The magnetization curve of the spin-(1, 3/2) Heisenberg chain

Each cell n ∈ ℤ has spins aₙ and bₙ of lengths 1 and 3/2 (ħ = 1), and

H = H₀ − h Sᶻ_total, with H₀ = Σₙ [aₙ·bₙ + bₙ·aₙ₊₁].

Bound M, the ground state's Sᶻ per cell, for h ≥ 0.

Bounds on energies, M and h are rounded outwards (lower ones down, upper ones up). Widths come from the printed bounds.

Let e(h) be the ground-state energy per cell. At h = 1.2, the translates of

K = 0.5 a₁·b₁ + 0.5 a₂·b₂ + b₁·a₂ − 0.5 aᶻ₁ − 0.7 aᶻ₂ − bᶻ₁ − 0.2 bᶻ₂

add up to H. The lowest sectors of K begin at −4.306 for total Sᶻ = 0 (28 states), −4.6144 for 1 (25), −4.557 for 2 (18) and −4.128 for 3 (10). So e(1.2) ≥ −4.615.

Below, L ≤ e comes in the same way from clusters of up to seven spins, with optimized weights. These are separate certificates, which are not printed, and L(1.2) = −4.482 improves on the bound from K. A matrix-product state with ⟨H₀⟩ ≤ ε and magnetization m (both rounded safely) gives e ≤ U = ε − hm, rounded up. Reversing all spins shows that M ≥ 0 for h > 0. A ground state at h is a trial state at h′, so (h′ − h)M ≤ U(h) − L(h′), and the best h′ on each side gives the last column. A cluster certificate proves M = 2.5 for h > 5.001.

h | ε | m | U | L | proved M
0 | −3.8619 | 0.5 | −3.8619 | −3.925 | within ±0.52
0.4 | −3.8619 | 0.5 | −4.0619 | −4.087 | 0.34 to 0.53
0.8 | −3.8619 | 0.5 | −4.2619 | −4.281 | 0.43 to 0.56
1.2 | −3.8619 | 0.5 | −4.4619 | −4.482 | 0.46 to 0.61
1.6 | −3.8619 | 0.5 | −4.6619 | −4.703 | 0.47 to 0.77
2 | −3.4096 | 0.7546 | −4.9188 | −4.966 | 0.54 to 0.98
2.4 | −2.9704 | 0.9542 | −5.2604 | −5.309 | 0.73 to 1.19
2.8 | −2.4467 | 1.1556 | −5.6823 | −5.734 | 0.93 to 1.38
3.2 | −1.8296 | 1.3613 | −6.1857 | −6.232 | 1.12 to 1.56
3.6 | −1.129 | 1.5674 | −6.7716 | −6.808 | 1.34 to 1.76
4 | −0.3234 | 1.7794 | −7.441 | −7.473 | 1.58 to 1.97
4.4 | 0.5585 | 1.9894 | −8.1948 | −8.227 | 1.80 to 2.16
4.8 | 1.6537 | 2.2269 | −9.0354 | −9.056 | 2.02 to 2.42
5.2 | 3 | 2.5 | −10 | −10 | 2.5

The trial energy −3.8619 − 0.5h exceeds L(0) by at most 0.0631 and L(1.6) by at most 0.0411, so 0.5 − 0.0631/h ≤ M ≤ 0.5 + 0.0411/(1.6 − h) in between. For 0.4 ≤ h ≤ 1.2, this keeps M within 0.34 to 0.61, where 1/2 is 1/5 of saturation. The trial state at h = 0 has, averaged over n, ⟨aᶻₙ⟩ = −0.644, ⟨bᶻₙ⟩ = 1.144, ⟨aₙ·bₙ⟩ = −1.931 and ⟨bₙ·aₙ₊₁⟩ = −1.931.

At h = 0.8, the rows 0.4 and 1.2 give (−4.087 + 4.2619)/0.4 ≤ M ≤ (−4.2619 + 4.482)/0.4. That interval depends on the cluster (a run of sites in the order a₁, b₁, a₂, …) as follows. The row a₁…b₂ beats the −4.615 of K on the same cluster, because K has simple weights in place of the optimal ones.

best of up to three clusters of each length, by the sum of both L | L(0.4) | L(1.2) | M(0.8) | width, as a part of saturation | time
b₁a₂b₂ | −4.272 | −4.846 | 0 to 1.47 | 59% | 0.04 s
a₁…b₂ | −4.201 | −4.607 | 0.15 to 0.87 | 29% | 0.1 s
b₁…b₃ | −4.103 | −4.526 | 0.39 to 0.67 | 11% | 0.2 s
a₁…b₃ | −4.102 | −4.504 | 0.39 to 0.61 | 8.8% | 1 s
first table (up to 7 spins) | −4.087 | −4.482 | 0.43 to 0.56 | 5.2% | 2 s

The rounded table can't prove an exactly flat plateau, but it limits how wide one can be. A state of magnetization M has ⟨H₀⟩ ≥ L + hM for every row of the first table. To be a ground state it must lie at or below every trial energy, which is possible only between the fields listed here for chosen values of M.

M | ⟨H₀⟩ ≥ | lowest h | highest h
1/2 | −3.881 | 0 | (−3.4096 + 3.881)/(0.7546 − 0.5) ≤ 1.86
3/2 | −1.408 | (−1.408 + 1.8296)/(1.5 − 1.3613) ≥ 3.03 | (−0.3234 + 1.408)/(1.7794 − 1.5) ≤ 3.89